# Finding the square that refutes an approximate density matrix: one C–O σ bond and one lone pair of dihydroxycarbene with its C–O3 bond stretched to 2.95 Å

Dihydroxycarbene (CH₂O₂, SMILES O[C]O, with its heavy atoms numbered from the left), with its C–O3 bond stretched from 1.29 to 2.95 Å. We keep 4 electrons in 3 localized RHF/6-31G orbitals, and freeze the other 20. Filled in the mean field: 1 = σ(C–O3), 2 = p(O3). Empty: 3 = σ*(C–O3).

H = Σ h_pq E_pq + ½ Σ (pq|rs) (E_pq E_rs − δ_qr E_ps), where E_pq = a†_p↑ a_q↑ + a†_p↓ a_q↓. It is defined by these rounded integrals, in millihartree, with h_pq = h_qp and (pq|rs) = (qp|rs) = (rs|pq). Any others are zero.
h11 = −1942, h22 = −2206, h33 = −1101, h13 = 514
(11|11) = 542, (11|22) = 561, (11|33) = 345, (22|22) = 755, (22|33) = 288, (33|33) = 486
(12|12) = 30, (13|13) = 142, (23|23) = 8
(11|13) = −139, (22|13) = −195, (33|13) = 72
(12|23) = −15

Proved bounds are rounded outwards. Means, estimates and other approximate numbers below are rounded one at a time, so a list of them can miss its exact total in the last digit, and one that shows as zero may just be small.

Several common approximations to the lowest energy E of 4 electrons aren't the energy of any state, so they can fall below E. When one does, its one- and two-electron density matrices must give a negative mean to some operator that is really nonnegative. The aim is to find a simple one, a square |A|² = A†A, since the same squares are what a rigorous lower bound would need.

## A trial state

H is small enough to diagonalize numerically, so we use the ground state and its energy to choose a short trial state, allowing up to six configurations and 20 determinants in all. For an upper bound, mix these configurations, where |↑2↓⟩ means a†_1↑ a†_2↑ a†_2↓ a†_3↓ acting on the vacuum, and so on:
φ1 = |220⟩
φ2 = |022⟩
φ3 = |↑2↓⟩ − |↓2↑⟩
The determinant |220⟩ has the energy −2·1942 − 2·2206 + 542 + 755 + 4·561 − 2·30 = −4815. By the Slater–Condon rules, the lower triangle of ⟨φi|H + 4815|φj⟩ is
φ1: 0
φ2: 142, 578
φ3: 0, 422, 524
Take ψ = 20 φ1 − 8 φ2 + 5 φ3. Then ⟨ψ|H + 4815|ψ⟩ = −29108 and ⟨ψ|ψ⟩ = 514, so E ≤ −4815 − 29108/514 ≤ −4871.6.

## Three approximations

For each excited configuration φk, let v be its matrix element with φ1, d its diagonal element in the matrix above, and s = ⟨φk|φk⟩. Second-order (Epstein–Nesbet) perturbation theory gives it the amplitude −v/d and lowers the energy by v²/d. Treating the excitations as independent solves each 2 × 2 problem with φ1 exactly, which lowers the energy by √((d/2s)² + v²/s) − d/2s. The coupled electron pair approximation CEPA(0) keeps the couplings between the excitations, and solves Σ_l K_kl t_l = −v_k, with K the excited configurations' block of the matrix above. Each excitation then lowers the energy by −v t. We confine all three methods to these configurations, which we picked from the single and double excitations of φ1 in the ground state.

| configuration | v | d | s | second order | independent | CEPA(0) t | −v t |
| --- | --- | --- | --- | --- | --- | --- | --- |
| φ2 | 142 | 578 | 1 | 34.9 | 33.0 | −0.5963 | 84.7 |
| φ3 | 0 | 524 | 2 | 0.0 | 0.0 | 0.480 | 0.0 |

The energies are about −4849.9 from second-order perturbation theory, −4848.0 from independent excitations and −4899.7 from CEPA(0). Diagonalizing gives E ≈ −4871.8 (computed, not proved), so one of them is too low. Consider CEPA(0).

## Its density matrices

The linear equations make ⟨u|H − E₁|u⟩ stationary, for u = φ1 + Σ t φ and E₁ the energy of φ1, and its value is then Σ v t. So the method's energy is Σ w ⟨u|H|u⟩ for these unnormalized vectors u and weights w, with the amplitudes rounded:
u1 = φ1 − 0.596 φ2 + 0.48 φ3, with w = 1
u2 = φ1, with w = −0.816016
The last weight makes Σ w ⟨u|u⟩ = 1. With these rounded amplitudes, taking the means of all one- and two-electron operators by the same rule gives the energy −4899.7 and the occupations (0.829, 2.000, 1.171), after rounding. Only φ1 has a negative weight. So a square can be negative only if it is smaller on u1 than on φ1, for their lengths.

## The search

Let P_pp = a_p↓ a_p↑ and P_pq = a_q↓ a_p↑ + a_p↓ a_q↑ remove singlet pairs, let R_pq = (√2 a_q↑ a_p↑, a_q↓ a_p↑ + a_q↑ a_p↓, √2 a_q↓ a_p↓) remove a triplet pair, and let S_pq = ½ a_p† σ a_q, with σ the Pauli matrices. Write P12 for P_pq with p = 1 and q = 2, and so on, and sum a vector's square over its components. Squares of the P and R make up the D condition, those of their adjoints the Q condition, and those of the E and S the G condition. In each of the six types P, R, P†, R†, E and S, start from an operator A that annihilates φ1, and an operator B that takes φ1, or another configuration, to the same place as A takes an excited configuration. The mean of |A + cB|² is least at c = −⟨A†B⟩/⟨B†B⟩, where it is ⟨A†A⟩ − ⟨A†B⟩²/⟨B†B⟩. To find such pairs, compute these means for every A that annihilates φ1 and every B of its type that doesn't, apart from the E_pp and S_pp.

Of the ten pairs with |⟨A†B⟩| > 0.02 and ⟨B†B⟩ > 0.1, the table has the eight with the largest ⟨A†B⟩²/⟨B†B⟩, taking at most two of each type.

| A | B | ⟨A†A⟩ | ⟨A†B⟩ | ⟨B†B⟩ | least mean |
| --- | --- | --- | --- | --- | --- |
| P13 | P11 | 0.921600 | 0.960000 | 0.183984 | −4.0875 |
| P33 | P11 | 0.35522 | −0.59600 | 0.18398 | −1.5755 |
| R23 | R12 | 3.5137 | −1.1635 | 2.4863 | 2.9692 |
| P11† | P33† | 0.35522 | −0.59600 | 0.18398 | −1.5755 |
| P13† | P33† | 0.921600 | −0.960000 | 0.183984 | −4.0875 |
| E12 | E32 | 1.1712 | −0.3878 | 0.8288 | 0.9897 |
| E13 | E31 | 1.6320 | −1.1920 | 1.2896 | 0.5302 |
| S13 | S31 | 0.53282 | 0.89400 | 0.27598 | −2.3632 |

An operator can take part in several excitations, and then it needs a partner for each. So in each type, take up to ten operators from the leading pairs, and try every set of two to four of them that has an A and a B and is connected by means above 0.02 in size. The best set is the one whose matrix of means ⟨X†Y⟩ has the lowest eigenvalue, after a penalty for each extra operator. Of the twelve sets tried, the best in each type has only two operators.

## A negative square

Among the best sets of each type, the most negative eigenvalue is about −0.4988, and comes from moving an electron with a spin matrix. Rounding its eigenvector gives the square
|−0.87 S13 + S31|²
Its matrix elements ⟨u|·|u⟩ in u1 and u2 are about 0.34773 and 1.50000. With their weights these add up to about −0.87629, and exact arithmetic confirms that the sum is negative. In ψ, which is a real state, the same square has the mean 0.49623.

## Result

So it is proved that no state, pure or mixed, has these density matrices: they break the G condition. The lowest eigenvalues of the whole D, Q and G matrices, in these operators, are about −0.5247, −0.5247 and −1.1975. Imposing all three conditions and minimizing gives a lower bound of about −4871.8 (computed, not proved), which rules out the approximate energy too, by 27.9.

# The same method for 6 electrons in 4 orbitals of thionyl imide with its H–N–S–O dihedral at 180°

Thionyl imide (HNOS, SMILES N=S=O), with its H–N–S–O dihedral at 180°. Bond lengths in Å: N–S 1.52; S–O 1.44. We keep 6 electrons in 4 delocalized RHF/cc-pVDZ orbitals, named by their main parts, and freeze the other 26. Filled in the mean field: 1 = π(S–O) + π(N–S), 2 = sp(N), 3 = π(S–O) − π(N–S). Empty: 4 = π*(N–S–O).

H = Σ h_pq E_pq + ½ Σ (pq|rs) (E_pq E_rs − δ_qr E_ps), where E_pq = a†_p↑ a_q↑ + a†_p↓ a_q↓. It is defined by these rounded integrals, in units of 5 millihartree, with h_pq = h_qp and (pq|rs) = (qp|rs) = (rs|pq). Any others are zero.
h11 = −456, h22 = −542, h33 = −460, h44 = −413, h13 = 27, h14 = −24, h34 = 45
(11|11) = 87, (11|22) = 60, (11|33) = 78, (11|44) = 78, (22|22) = 147, (22|33) = 83, (22|44) = 81, (33|33) = 87, (33|44) = 80, (44|44) = 85
(12|12) = 2, (13|13) = 27, (14|14) = 17, (23|23) = 6, (24|24) = 6, (34|34) = 24
(11|13) = 12, (11|14) = 1, (11|34) = 11, (22|13) = −22, (22|14) = 12, (22|34) = −31, (33|13) = 2, (33|14) = 12, (33|34) = −4, (44|13) = −4, (44|34) = −5
(12|23) = −3, (12|24) = 3, (13|14) = 7, (13|34) = 21, (14|34) = −2, (23|24) = −6

Several common approximations to the lowest energy E of 6 electrons aren't the energy of any state, so they can fall below E.

## A trial state

H is small enough to diagonalize numerically, so we use the ground state and its energy to choose a short trial state, allowing up to six configurations and 20 determinants in all. For an upper bound, mix these configurations, where |↑22↓⟩ means a†_1↑ a†_2↑ a†_2↓ a†_3↑ a†_3↓ a†_4↓ acting on the vacuum, and so on:
φ1 = |2220⟩
φ2 = |2202⟩
φ3 = |0222⟩
φ4 = |↑22↓⟩ − |↓22↑⟩
φ5 = |↑2↓2⟩ − |↓2↑2⟩
φ6 = |2022⟩
The determinant |2220⟩ has the energy −2·456 − 2·542 − 2·460 + 87 + 147 + 87 + 4·60 + 4·78 + 4·83 − 2·2 − 2·27 − 2·6 = −1781. By the Slater–Condon rules, the lower triangle of ⟨φi|H + 1781|φj⟩ is
φ1: 0
φ2: 24, 104
φ3: 17, 27, 174
φ4: 2, −42, 0, 192
φ5: 4, −16, −36, 46, 314
φ6: 6, 6, 2, −6, 6, 190
Take ψ = 100 φ1 − 22 φ2 − 7 φ3 − 5 φ4 − 2 φ5 − 2 φ6. Then ⟨ψ|H + 1781|ψ⟩ = −71630 and ⟨ψ|ψ⟩ = 10595, so E ≤ −1781 − 71630/10595 ≤ −1787.76.

## Three approximations

| configuration | v | d | s | second order | independent | CEPA(0) t | −v t |
| --- | --- | --- | --- | --- | --- | --- | --- |
| φ2 | 24 | 104 | 1 | 5.538 | 5.271 | −0.23946 | 5.747 |
| φ3 | 17 | 174 | 1 | 1.661 | 1.645 | −0.0651 | 1.107 |
| φ4 | 2 | 192 | 2 | 0.021 | 0.021 | −0.058 | 0.116 |
| φ5 | 4 | 314 | 2 | 0.051 | 0.051 | −0.0235 | 0.094 |
| φ6 | 6 | 190 | 1 | 0.189 | 0.189 | −0.02442 | 0.147 |

The energies are about −1788.46 from second-order perturbation theory, −1788.18 from independent excitations and −1788.21 from CEPA(0). Diagonalizing gives E ≈ −1787.77 (computed, not proved), so all three are too low. Consider CEPA(0).

## Its density matrices

The linear equations make ⟨u|H − E₁|u⟩ stationary, for u = φ1 + Σ t φ and E₁ the energy of φ1, and its value is then Σ v t. So the method's energy is Σ w ⟨u|H|u⟩ for these unnormalized vectors u and weights w, with the amplitudes rounded:
u1 = φ1 − 0.239 φ2 − 0.065 φ3 − 0.058 φ4 − 0.023 φ5 − 0.024 φ6, with w = 1
u2 = φ1, with w = −0.069708
With these rounded amplitudes, taking the means of all one- and two-electron operators by the same rule gives the energy −1788.21 and the occupations (1.984, 1.999, 1.885, 0.133), after rounding. Only φ1 has a negative weight. So a square can be negative only if it is smaller on u1 than on φ1, for their lengths.

## The search

Of the 31 pairs with |⟨A†B⟩| > 0.02 and ⟨B†B⟩ > 0.1, the table has the eight with the largest ⟨A†B⟩²/⟨B†B⟩, taking at most two of each type.

| A | B | ⟨A†A⟩ | ⟨A†B⟩ | ⟨B†B⟩ | least mean |
| --- | --- | --- | --- | --- | --- |
| P14 | P11 | 0.1299 | −0.1160 | 0.9880 | 0.1163 |
| P44 | P33 | 0.0630 | −0.2390 | 0.9418 | 0.0023 |
| R24 | R12 | 0.3946 | 0.3254 | 5.9478 | 0.3768 |
| R34 | R13 | 0.0522 | 0.3254 | 5.6054 | 0.0333 |
| P14† | P44† | 0.0135 | 0.1160 | 0.9303 | −0.0010 |
| P33† | P44† | 0.0571 | −0.2390 | 0.9303 | −0.0043 |
| E34 | E43 | 0.1153 | −0.4780 | 1.8673 | −0.0071 |
| S34 | S43 | 0.0865 | 0.3585 | 1.4005 | −0.0053 |

Of the 117 sets tried, here is the best in each type, unless it has only two operators, with the lower triangle of its matrix of means.

For removing a singlet pair:
P44: 0.0630
P11: −0.0650, 0.9880
P33: −0.2390, 0.0155, 0.9418
P13: 0.0460, 0.0110, 0.0030, 1.8706
Before rounding, its lowest eigenvalue is about −0.0025.

## A negative square

Among the best sets of each type, the most negative eigenvalue is about −0.0066, and comes from moving an electron. Rounding its eigenvector gives the square
|E34 + 0.26 E43|²
Its matrix elements ⟨u|·|u⟩ in u1 and u2 are about 0.00239 and 0.13520. With their weights these add up to about −0.00703, and exact arithmetic confirms that the sum is negative. In ψ, which is a real state, the same square has the mean 0.00409.

## Result

So it is proved that no state, pure or mixed, has these density matrices: they break the G condition. The lowest eigenvalues of the whole D, Q and G matrices, in these operators, are about −0.0033, −0.0053 and −0.0086. Imposing all three conditions and minimizing gives a lower bound of about −1787.77 (computed, not proved), which rules out the approximate energy too, by 0.44.

# The same method for 6 electrons in 4 orbitals of thionyl imide with its H–N–S–O dihedral at 150°

Thionyl imide (HNOS, SMILES N=S=O), turned about its N–S bond so that the dihedral H–N–S–O is 150° (from 180°). Bond lengths in Å: N–S 1.52; S–O 1.44. We keep 6 electrons in 4 delocalized RHF/cc-pVDZ orbitals, named by their main parts, and freeze the other 26. Filled in the mean field: 1 = π(S–O) + π(N–S) − sp(N), 2 = π(S–O) + sp(N), 3 = π(S–O) − π(N–S). Empty: 4 = π*(N–S–O).

H = Σ h_pq E_pq + ½ Σ (pq|rs) (E_pq E_rs − δ_qr E_ps), where E_pq = a†_p↑ a_q↑ + a†_p↓ a_q↓. It is defined by these rounded integrals, in units of 5 millihartree, with h_pq = h_qp and (pq|rs) = (qp|rs) = (rs|pq). Any others are zero.
h11 = −482, h22 = −514, h33 = −464, h44 = −411, h12 = 41, h13 = 22, h14 = −20, h23 = 17, h24 = −10, h34 = 45
(11|11) = 81, (11|22) = 81, (11|33) = 79, (11|44) = 79, (22|22) = 108, (22|33) = 83, (22|44) = 79, (33|33) = 87, (33|44) = 80, (44|44) = 84
(12|12) = 24, (13|13) = 20, (14|14) = 15, (23|23) = 13, (24|24) = 9, (34|34) = 24
(11|12) = −2, (11|13) = 1, (11|14) = 4, (11|23) = 3, (11|34) = −1, (22|12) = −23, (22|13) = −7, (22|14) = 7, (22|23) = −9, (22|24) = 5, (22|34) = −18, (33|12) = −3, (33|14) = 10, (33|24) = 6, (33|34) = −6, (44|13) = −3, (44|23) = −1, (44|34) = −3
(12|13) = 14, (12|14) = −4, (12|23) = 8, (12|24) = 1, (12|34) = 19, (13|14) = 4, (13|23) = 9, (13|24) = 7, (13|34) = 17, (14|23) = 6, (14|24) = 5, (14|34) = −2, (23|24) = −1, (23|34) = 11, (24|34) = 1

Several common approximations to the lowest energy E of 6 electrons aren't the energy of any state, so they can fall below E.

## A trial state

H is small enough to diagonalize numerically, so we use the ground state and its energy to choose a short trial state, allowing up to six configurations and 20 determinants in all. For an upper bound, mix these configurations, where |↑22↓⟩ means a†_1↑ a†_2↑ a†_2↓ a†_3↑ a†_3↓ a†_4↓ acting on the vacuum, and so on:
φ1 = |2220⟩
φ2 = |2202⟩
φ3 = |0222⟩
φ4 = |↑22↓⟩ − |↓22↑⟩
φ5 = |2022⟩
φ6 = |↑↓22⟩ − |↓↑22⟩
The determinant |2220⟩ has the energy −2·482 − 2·514 − 2·464 + 81 + 108 + 87 + 4·81 + 4·79 + 4·83 − 2·24 − 2·20 − 2·13 = −1786. By the Slater–Condon rules, the lower triangle of ⟨φi|H + 1786|φj⟩ is
φ1: 0
φ2: 24, 105
φ3: 15, 20, 163
φ4: 0, −34, −8, 186
φ5: 9, 13, 24, −2, 158
φ6: −10, −18, −4, −8, 38, 342
Take ψ = 50 φ1 − 10 φ2 − 3 φ3 − 2 φ4 − 2 φ5 + φ6. Then ⟨ψ|H + 1786|ψ⟩ = −16815 and ⟨ψ|ψ⟩ = 2623, so E ≤ −1786 − 16815/2623 ≤ −1792.41.

## Three approximations

| configuration | v | d | s | second order | independent | CEPA(0) t | −v t |
| --- | --- | --- | --- | --- | --- | --- | --- |
| φ2 | 24 | 105 | 1 | 5.486 | 5.226 | −0.223186 | 5.356 |
| φ3 | 15 | 163 | 1 | 1.380 | 1.369 | −0.0612 | 0.918 |
| φ4 | 0 | 186 | 2 | 0.000 | 0.000 | −0.043 | 0.000 |
| φ5 | 9 | 158 | 1 | 0.513 | 0.511 | −0.0346 | 0.311 |
| φ6 | −10 | 342 | 2 | 0.292 | 0.292 | 0.0196 | 0.196 |

The energies are about −1793.67 from second-order perturbation theory, −1793.40 from independent excitations and −1792.78 from CEPA(0). Diagonalizing gives E ≈ −1792.75 (computed, not proved), so all three are too low. Consider independent excitations.

## Its density matrices

For u = φ1 + t φk, and E₁ the energy of φ1, ⟨u|H − E₁|u⟩ is 2tv + t²d. Dividing by ⟨u|u⟩ and minimizing solves the 2 × 2 problem. So the method's energy is Σ w ⟨u|H|u⟩ for these unnormalized vectors u and weights w, with the amplitudes rounded:
u1 = φ1 − 0.218 φ2, with w = 1/1.047524
u2 = φ1 − 0.091 φ3, with w = 1/1.008281
u3 = φ1 − 0.057 φ5, with w = 1/1.003249
u4 = φ1 + 0.029 φ6, with w = 1/1.001682
u5 = φ1, with w = −3
With these rounded amplitudes, taking the means of all one- and two-electron operators by the same rule gives the energy −1793.40 and the occupations (1.982, 1.992, 1.909, 0.117), after rounding. Only φ1 has a negative weight. So a square can be negative only if it is smaller on the other vectors, taken together, than on φ1, for their lengths.

## The search

Of the 18 pairs with |⟨A†B⟩| > 0.02 and ⟨B†B⟩ > 0.1, the table has the eight with the largest ⟨A†B⟩²/⟨B†B⟩, taking at most two of each type.

| A | B | ⟨A†A⟩ | ⟨A†B⟩ | ⟨B†B⟩ | least mean |
| --- | --- | --- | --- | --- | --- |
| P44 | P11 | 0.0585 | −0.0903 | 0.9901 | 0.0503 |
| P44 | P33 | 0.0585 | −0.2081 | 0.9546 | 0.0131 |
| P11† | P44† | 0.00821 | −0.09025 | 0.94150 | −0.0004 |
| P33† | P44† | 0.0454 | −0.2081 | 0.9415 | −0.0006 |
| E14 | E41 | 0.0181 | −0.1805 | 1.8830 | 0.0008 |
| E34 | E43 | 0.0907 | −0.4162 | 1.8830 | −0.0013 |
| S14 | S41 | 0.0136 | 0.1354 | 1.4123 | 0.0006 |
| S34 | S43 | 0.0681 | 0.3122 | 1.4123 | −0.0009 |

Of the 48 sets tried, here is the best in each type, unless it has only two operators, with the lower triangle of its matrix of means.

For removing a singlet pair:
P44: 0.0585
P11: −0.0903, 0.9901
P22: −0.0568, 0.0000, 0.9951
P33: −0.2081, 0.0000, 0.0000, 0.9546
Before rounding, its lowest eigenvalue is about 0.0016.

For adding a singlet pair:
P11†: 0.0082
P33†: 0.0000, 0.0454
P12†: 0.0000, 0.0000, 0.0034
P44†: −0.0903, −0.2081, −0.0579, 0.9415
Before rounding, its lowest eigenvalue is about −0.0256.

For moving an electron:
E14: 0.0181
E24: 0.0000, 0.0082
E41: −0.1805, −0.0579, 1.8830
E42: −0.0579, −0.1136, 0.0000, 1.8830
Before rounding, its lowest eigenvalue is about −0.0097.

For moving an electron with a spin matrix:
S14: 0.0136
S24: 0.0000, 0.0061
S41: 0.1354, 0.0434, 1.4123
S42: 0.0434, 0.0852, 0.0000, 1.4123
Before rounding, its lowest eigenvalue is about −0.0072.

## A negative square

Among the best sets of each type, the most negative eigenvalue is about −0.0256, and comes from adding a singlet pair. Rounding its eigenvector gives the square
|0.91 P11† + P33† + 0.68 P12† + 0.34 P44†|²
Its matrix elements ⟨u|·|u⟩ in u1, u2, u3, u4 and u5 are about 0.014884, 0.066147, 0.115600, 0.090336 and 0.115600. With their weights these add up to about −0.06158, and exact arithmetic confirms that the sum is negative. In ψ, which is a real state, the same square has the mean 0.00323.

## Result

So it is proved that no state, pure or mixed, has these density matrices: they break the Q condition. The lowest eigenvalues of the whole D, Q and G matrices, in these operators, are about 0.0000, −0.0307 and −0.0097. Imposing all three conditions and minimizing gives a lower bound of about −1792.75 (computed, not proved), which rules out the approximate energy too, by 0.65.

# The same method for 6 electrons in 4 orbitals of thionyl imide with its H–N–S–O dihedral at 95°

Thionyl imide (HNOS, SMILES N=S=O), turned about its N–S bond so that the dihedral H–N–S–O is 95° (from 180°). Bond lengths in Å: N–S 1.52; S–O 1.44. We keep 6 electrons in 4 delocalized RHF/cc-pVDZ orbitals, named by their main parts, and freeze the other 26. Filled in the mean field: 1 = π(S–O) − sp(N), 2 = π(S–O) + sp(N), 3 = p(N). Empty: 4 = π*(N–S–O).

H = Σ h_pq E_pq + ½ Σ (pq|rs) (E_pq E_rs − δ_qr E_ps), where E_pq = a†_p↑ a_q↑ + a†_p↓ a_q↓. It is defined by these rounded integrals, in units of 5 millihartree, with h_pq = h_qp and (pq|rs) = (qp|rs) = (rs|pq). Any others are zero.
h11 = −544, h22 = −445, h33 = −512, h44 = −397, h12 = 53, h13 = 6, h14 = −34, h23 = 1, h24 = 27, h34 = −8
(11|11) = 101, (11|22) = 70, (11|33) = 98, (11|44) = 75, (22|22) = 100, (22|33) = 63, (22|44) = 83, (33|33) = 119, (33|44) = 69, (44|44) = 86
(12|12) = 23, (13|13) = 11, (14|14) = 14, (23|23) = 3, (24|24) = 23, (34|34) = 2
(11|12) = −22, (11|13) = −1, (11|14) = 13, (11|24) = −14, (11|34) = 2, (22|12) = 12, (22|13) = −1, (22|14) = 8, (22|23) = 1, (22|24) = 19, (33|12) = −24, (33|13) = −2, (33|14) = 12, (33|23) = −1, (33|24) = −15, (33|34) = 4, (44|12) = 5, (44|14) = −1, (44|24) = 3
(12|14) = −10, (12|23) = 1, (12|24) = 16, (12|34) = −2, (13|23) = −5, (13|24) = −1, (13|34) = 2, (14|24) = 2, (14|34) = 2, (23|24) = 1, (23|34) = −2, (24|34) = −1

Several common approximations to the lowest energy E of 6 electrons aren't the energy of any state, so they can fall below E.

## A trial state

H is small enough to diagonalize numerically, so we use the ground state and its energy to choose a short trial state, allowing up to six configurations and 20 determinants in all. For an upper bound, mix these configurations, where |↑22↓⟩ means a†_1↑ a†_2↑ a†_2↓ a†_3↑ a†_3↓ a†_4↓ acting on the vacuum, and so on:
φ1 = |2220⟩
φ2 = |2022⟩
φ3 = |0222⟩
φ4 = |↑22↓⟩ − |↓22↑⟩
φ5 = |2↑2↓⟩ − |2↓2↑⟩
φ6 = |↑↓22⟩ − |↓↑22⟩
The determinant |2220⟩ has the energy −2·544 − 2·445 − 2·512 + 101 + 100 + 119 + 4·70 + 4·98 + 4·63 − 2·23 − 2·11 − 2·3 = −1832. By the Slater–Condon rules, the lower triangle of ⟨φi|H + 1832|φj⟩ is
φ1: 0
φ2: 23, 146
φ3: 14, 23, 233
φ4: 2, −32, −26, 224
φ5: 0, −32, 20, −2, 172
φ6: −4, −8, 60, −54, 48, 364
Take ψ = 100 φ1 − 16 φ2 − 5 φ3 − 3 φ4 − 3 φ5 + φ6. Then ⟨ψ|H + 1832|ψ⟩ = −45459 and ⟨ψ|ψ⟩ = 10319, so E ≤ −1832 − 45459/10319 ≤ −1836.40.

## Three approximations

| configuration | v | d | s | second order | independent | CEPA(0) t | −v t |
| --- | --- | --- | --- | --- | --- | --- | --- |
| φ2 | 23 | 146 | 1 | 3.623 | 3.538 | −0.163 | 3.749 |
| φ3 | 14 | 233 | 1 | 0.841 | 0.838 | −0.049 | 0.686 |
| φ4 | 2 | 224 | 2 | 0.018 | 0.018 | −0.035 | 0.070 |
| φ5 | 0 | 172 | 2 | 0.000 | 0.000 | −0.029 | 0.000 |
| φ6 | −4 | 364 | 2 | 0.044 | 0.044 | 0.0142 | 0.057 |

The energies are about −1836.53 from second-order perturbation theory, −1836.44 from independent excitations and −1836.56 from CEPA(0). Diagonalizing gives E ≈ −1836.49 (computed, not proved), so two of them are too low. Consider CEPA(0).

## Its density matrices

The linear equations make ⟨u|H − E₁|u⟩ stationary, for u = φ1 + Σ t φ and E₁ the energy of φ1, and its value is then Σ v t. So the method's energy is Σ w ⟨u|H|u⟩ for these unnormalized vectors u and weights w, with the amplitudes rounded:
u1 = φ1 − 0.163 φ2 − 0.049 φ3 − 0.035 φ4 − 0.029 φ5 + 0.014 φ6, with w = 1
u2 = φ1, with w = −0.033494
With these rounded amplitudes, taking the means of all one- and two-electron operators by the same rule gives the energy −1836.56 and the occupations (1.992, 1.945, 2.000, 0.063), after rounding. Only φ1 has a negative weight. So a square can be negative only if it is smaller on u1 than on φ1, for their lengths.

## The search

Of the 34 pairs with |⟨A†B⟩| > 0.02 and ⟨B†B⟩ > 0.1, the table has the eight with the largest ⟨A†B⟩²/⟨B†B⟩, taking at most two of each type.

| A | B | ⟨A†A⟩ | ⟨A†B⟩ | ⟨B†B⟩ | least mean |
| --- | --- | --- | --- | --- | --- |
| P44 | P22 | 0.0294 | −0.1630 | 0.9714 | 0.0020 |
| R24 | R12 | 0.0229 | 0.1973 | 5.8114 | 0.0162 |
| R34 | R13 | 0.1886 | 0.1973 | 5.9771 | 0.1821 |
| P14† | P44† | 0.0049 | 0.0700 | 0.9665 | −0.0002 |
| P22† | P44† | 0.0266 | −0.1630 | 0.9665 | −0.0009 |
| E14 | E41 | 0.0101 | −0.0980 | 1.9396 | 0.0051 |
| E24 | E42 | 0.0569 | −0.3260 | 1.9388 | 0.0021 |
| S24 | S42 | 0.04015 | 0.24450 | 1.45160 | −0.0010 |

Of the 109 sets tried, here is the best in each type, unless it has only two operators, with the lower triangle of its matrix of means.

For removing a singlet pair:
P44: 0.0294
P11: −0.0490, 0.9948
P22: −0.1630, 0.0080, 0.9714
P12: −0.0280, −0.0066, −0.0034, 1.9379
Before rounding, its lowest eigenvalue is about −0.0007.

For moving an electron:
E14: 0.0101
E24: 0.0100, 0.0569
E41: −0.0980, −0.0280, 1.9396
E42: −0.0280, −0.3260, 0.0020, 1.9388
Before rounding, its lowest eigenvalue is about −0.0010.

## A negative square

Among the best sets of each type, the most negative eigenvalue is about −0.0010, and comes from moving an electron with a spin matrix. Rounding its eigenvector gives the square
|S24 − 0.17 S42|²
Its matrix elements ⟨u|·|u⟩ in u1 and u2 are about 0.00042 and 0.04335. With their weights these add up to about −0.00103, and exact arithmetic confirms that the sum is negative. In ψ, which is a real state, the same square has the mean 0.00033.

## Result

So it is proved that no state, pure or mixed, has these density matrices: they break the G condition. The lowest eigenvalues of the whole D, Q and G matrices, in these operators, are about −0.0008, −0.0013 and −0.0020. Imposing all three conditions and minimizing gives a lower bound of about −1836.49 (computed, not proved), which rules out the approximate energy too, by 0.07.